Sharing the kinetic energy among the terms of the potential 4r + 4r^(3/2) + r⁶ in two dimensions

In the continuum in two dimensions, H = −∇² + V(r) (ħ = 1, mass ½), with V(r) = 4r + 4r^(3/2) + r⁶. Bound the lowest level E for |m| = 1, |m| = 2 and |m| = 4 by splitting H into three one-term problems. Errors, in brackets, are relative to the kinetic energy.

Bounds are rounded outwards (lower ones down, upper ones up), and the scaled levels ε are rounded down. Errors come from the printed numbers.

Give each term a share x of T = −∇². The lowest level of a sum is at least the sum of the lowest levels, which by scaling are 4^(2/3) x^(1/3) ε for 4r, 4^(4/7) x^(3/7) ε for 4r^(3/2) and x^(3/4) ε for r⁶. Each ε is the level for coefficients of unit size. It depends on λ, where the centrifugal term is (λ² − ¼)/r². Validated node counts bound ε from below. The best shares make ⟨T⟩ equal in the pieces' own ground states. Next, λ²/r² can have its own shares y, so that a piece's kinetic part is proportional to x(−d²/dr² − 1/(4r²)) + yλ²/r², and its own λ is λ√(y/x). The best y make the pieces agree on ⟨1/r²⟩ too. Moments are uncertified, as is a piece's slack, which is its energy in the true state minus its lowest level. Errors are measured from the middle of the true level's interval.

For |m| = 1, λ = 1, and the true level has 12.7413 < E < 12.7414, ⟨T⟩ ≈ 6.04 and ⟨1/r²⟩ ≈ 2.94. With ε = 2.87209, 3.49335 and 6.29849, equal shares give 5.018 + 4.817 + 2.763, or E ≥ 12.59 (2.5%), and ⟨T⟩ ≈ 5.02, 6.19 and 6.22. Shares 0.256, 0.354 and 0.39 give 4.5953 + 4.9430 + 3.1084, or E ≥ 12.646 (1.6%), with ⟨T⟩ ≈ 5.98, 5.98 and 5.98, and ⟨1/r²⟩ ≈ 3.18, 3.08 and 2.62. With both kinds of share:
term | x | y | own λ | ε | level | ⟨1/r²⟩ | share of slack
4r | 0.21 | 0.3 | 1.1952 | 3.06762 | 4.5946 | 2.94 | 29%
4r^(3/2) | 0.32 | 0.387 | 1.0997 | 3.64639 | 4.9410 | 2.94 | 26%
r⁶ | 0.47 | 0.313 | 0.81606 | 5.55232 | 3.1517 | 2.94 | 45%
This sums to E ≥ 12.687 (0.90%), so y removes 43% of the error. The radial function r exp(−½(r/b)²) has ⟨H⟩ ≈ 2/b² + 5.31736b + 6.43344b^(3/2) + 24b⁶. At b = 0.572 that is 6.1128 + 3.0415 + 2.7832 + 0.8406, so E ≤ 12.779 (0.62%). The radial function r exp(−½(r/b)^2.2) has ⟨H⟩ ≈ 2.3805/b² + 4.90425b + 5.6789b^(3/2) + 13.2355b⁶. At b = 0.627 that is 6.0553 + 3.0750 + 2.8195 + 0.8042, so E ≤ 12.754 (0.21%).

For |m| = 2, λ = 2, and the true level has 18.7506 < E < 18.7507, ⟨T⟩ ≈ 9.64 and ⟨1/r²⟩ ≈ 1.54. With ε = 3.8175, 4.98674 and 10.8219, equal shares give 6.670 + 6.877 + 4.747, or E ≥ 18.29 (4.8%), and ⟨T⟩ ≈ 6.67, 8.84 and 10.7. Shares 0.194, 0.29 and 0.516 give 5.569 + 6.478 + 6.589, or E ≥ 18.63 (1.3%), with ⟨T⟩ ≈ 9.57, 9.57 and 9.58, and ⟨1/r²⟩ ≈ 1.66, 1.63 and 1.44. With both kinds of share:
term | x | y | own λ | ε | level | ⟨1/r²⟩
4r | 0.14 | 0.224 | 2.5298 | 4.27317 | 5.5911 | 1.55
4r^(3/2) | 0.23 | 0.322 | 2.3664 | 5.51477 | 6.4866 | 1.54
r⁶ | 0.63 | 0.454 | 1.6978 | 9.37592 | 6.6301 | 1.55
This sums to E ≥ 18.707 (0.45%), so y removes 64% of the error. The radial function r² exp(−½(r/b)^2.3) has ⟨H⟩ ≈ 4.01302/b² + 5.78908b + 7.16502b^(3/2) + 23.2582b⁶. At b = 0.645 that is 9.6461 + 3.7340 + 3.7116 + 1.6747, so E ≤ 18.767 (0.17%).

For |m| = 4, λ = 4, and the true level has 31.8962 < E < 31.8963, ⟨T⟩ ≈ 18.2 and ⟨1/r²⟩ ≈ 0.874. With ε = 5.42902, 7.78024 and 21.9019, equal shares give 9.49 + 10.73 + 9.61, or E ≥ 29.8 (12%), and ⟨T⟩ ≈ 9.49, 13.8 and 21.6. Shares 0.126, 0.206 and 0.668 give 6.858 + 8.729 + 16.183, or E ≥ 31.77 (0.69%), with ⟨T⟩ ≈ 18.1, 18.2 and 18.2, and ⟨1/r²⟩ ≈ 0.931, 0.919 and 0.849. With both kinds of share:
term | x | y | own λ | ε | level | ⟨1/r²⟩
4r | 0.074 | 0.142 | 5.5410 | 6.52084 | 6.8985 | 0.875
4r^(3/2) | 0.14 | 0.227 | 5.0934 | 9.23513 | 8.7808 | 0.875
r⁶ | 0.786 | 0.631 | 3.5840 | 19.3962 | 16.1914 | 0.875
This sums to E ≥ 31.870 (0.14%), so y removes 79% of the error. The radial function r⁴ exp(−½(r/b)^2.5) has ⟨H⟩ ≈ 8.48388/b² + 6.7574b + 8.92086b^(3/2) + 40.139b⁶. At b = 0.682 that is 18.2400 + 4.6085 + 5.0244 + 4.0390, so E ≤ 31.912 (0.087%).